Building a superpotential for a linear potential with an exponential centre, one function at a time

In the continuum in three dimensions, H = −∇² + V(r) (ħ = 1, mass ½), with V(r) = r + e^(−3r). Bound the lowest level E with ℓ = 0 and with ℓ = 1 by factorizing H. Errors are relative to the kinetic energy.

Bounds are rounded outwards (lower ones down, upper ones up). Errors come from the printed numbers, unless stated otherwise.

For ℓ = 0 and any φ(r), let A = d/dr − 1/r + φ. On reduced radial functions H = A†A + L, where L = V + φ′ + 2φ/r − φ², so E ≥ inf L (Barta), as A†A ≥ 0. If the solution of Au = 0 has a finite norm and energy, it gives the upper bound ⟨L⟩. Maximizing inf L is a convex problem. Of 32 candidate terms, each step adds the one that does best and can be rounded and proved in interval arithmetic, with near ties going to the shorter formula. A few of the others, picked by rank, are compared with it, using unrounded and uncertified optima. The tables give each step's bounds, L at a few radii, and the time to round and prove the lower bound. Errors are measured from the middle of the node count's interval.

1. Alone, r/(25 + r²) leaves an error of 3.5%. Using r e^(−0.04r²) instead would make it 1.3 times as large, and using r e^(−0.2r) instead would make it 2.7 times as large. With φ = 14.56r/(25 + r²), L = r + 43.68/(25 + r²) − 241.1136r²/(25 + r²)² + e^(−3r) ≥ 2.352, tightest at r ≈ 0.62 and 2.3. Here u = r (25 + r²)^(−7.28).
2. Adding r e^(−r²) removes 34% of the error. That gain would be 75% as large with r/(1 + r²), 49% with a constant and 9.2% with 1/r. With φ = 14.42r/(25 + r²) + 0.03r e^(−r²), L = r + 43.26/(25 + r²) − 236.7764r²/(25 + r²)² + e^(−3r) + 0.09e^(−r²) − 0.06r²e^(−r²) − 0.8652r²e^(−r²)/(25 + r²) − 0.0009r²e^(−2r²) ≥ 2.361, tightest at r ≈ 0.92 and 2.2. Here u = r (25 + r²)^(−7.21) exp(0.015e^(−r²)).
3. Adding r e^(−0.04r²) removes 35% of the error. That gain would be 78% as large with r e^(−2r), under 1% with e^(−r) and under 1% with a constant. With φ = 31r/(25 + r²) + 0.04r e^(−r²) − 0.661r e^(−0.04r²), φ′ = −31(5 + r)(r − 5)/(25 + r²)² + 0.04(1 − 2r²)e^(−r²) + 0.02644(2r² − 25)e^(−0.04r²) and L ≥ 2.367, tightest at r ≈ 1.0 and 2.6.
4. Adding r e^(−4r²) removes 49% of the error. That gain would be 79% as large with r e^(−2r). With φ = 31r/(25 + r²) + 0.03r e^(−r²) − 0.6625r e^(−0.04r²) − 0.064r e^(−4r²), φ′ = −31(5 + r)(r − 5)/(25 + r²)² + 0.03(1 − 2r²)e^(−r²) + 0.0265(2r² − 25)e^(−0.04r²) + 0.064(8r² − 1)e^(−4r²) and L ≥ 2.3725, tightest at r ≈ 1.1 and 2.5.

A validated node count gives 2.37823440 < E < 2.37823441, with a kinetic energy near 0.751.
step | lower | error | upper | error | L(0.3) | L(0.87) | L(1.5) | L(2.3) | L(4) | time
1 | 2.352 | 3.5% | 2.3795 | 0.17% | 2.413 | 2.364 | 2.383 | 2.353 | 2.770 | 30 ms
2 | 2.361 | 2.3% | 2.3799 | 0.22% | 2.471 | 2.362 | 2.369 | 2.362 | 2.801 | 60 ms
3 | 2.367 | 1.5% | 2.378283 | 0.0065% | 2.502 | 2.371 | 2.376 | 2.370 | 2.421 | 0.1 s
4 | 2.3725 | 0.76% | 2.3782442 | 0.0013% | 2.3762 | 2.3771 | 2.3793 | 2.3743 | 2.4300 | 0.2 s

Refitting without one term multiplies the final unrounded error by 4.1 (r/(25 + r²)), 4.0 (r e^(−r²)), 2.4 (r e^(−0.04r²)) and 1.8 (r e^(−4r²)). At step 3 the dual optimum (uncertified), the lowest-energy distribution that these terms can't rule out, puts probabilities 0.633 and 0.367 at r ≈ 0.973 and 2.62. Its ⟨r⟩ ≈ 1.58 and ⟨V⟩ ≈ 1.61 compare with the true 1.59 and 1.63.

For ℓ = 1, L = V + φ′ + 4φ/r − φ².

1. Alone, r e^(−0.1r) leaves an error of 2.1%. Using √r instead would make it 5.7 times as large, and using r/√(4 + r²) instead would make it 6.7 times as large. With φ = 0.582r e^(−0.1r), L = r + 2.91e^(−0.1r) − 0.0582r e^(−0.1r) − 0.338724r²e^(−0.2r) + e^(−3r) ≥ 3.346, tightest at r ≈ 3.5.
2. Adding r e^(−r) removes 74% of the error. That gain would be 99% as large with r/(1 + r²). With φ = 0.57r e^(−0.1r) + 0.054r e^(−r), L = r + 2.85e^(−0.1r) − 0.057r e^(−0.1r) − 0.3249r²e^(−0.2r) + 0.27e^(−r) − 0.054r e^(−r) − 0.06156r²e^(−1.1r) − 0.002916r²e^(−2r) + e^(−3r) ≥ 3.3634, tightest at r ≈ 1.3 and 2.7.
3. Adding r/√(0.25 + r²) removes 35% of the error. That gain would be 41% as large with r/(100 + r²). With φ = 0.62r e^(−0.1r) + 0.26r e^(−r) − 0.1424r/√(0.25 + r²), φ′ = 0.062(10 − r)e^(−0.1r) + 0.26(1 − r)e^(−r) − 0.2848/(1 + 4r²)^(3/2) and L ≥ 3.3655, tightest at r ≈ 0.76 and 2.6.

A validated node count gives 3.36940 < E < 3.36941, with a kinetic energy near 1.11.
step | lower | error | upper | error | L(0.7) | L(1.5) | L(2.2) | L(3.1) | L(5) | time
1 | 3.346 | 2.1% | u ∉ L² | – | 3.353 | 3.376 | 3.378 | 3.351 | 3.473 | 30 ms
2 | 3.3634 | 0.54% | u ∉ L² | – | 3.4052 | 3.3642 | 3.3652 | 3.3662 | 3.561 | 60 ms
3 | 3.3655 | 0.35% | u ∉ L² | – | 3.3658 | 3.3670 | 3.3661 | 3.3684 | 3.525 | 0.1 s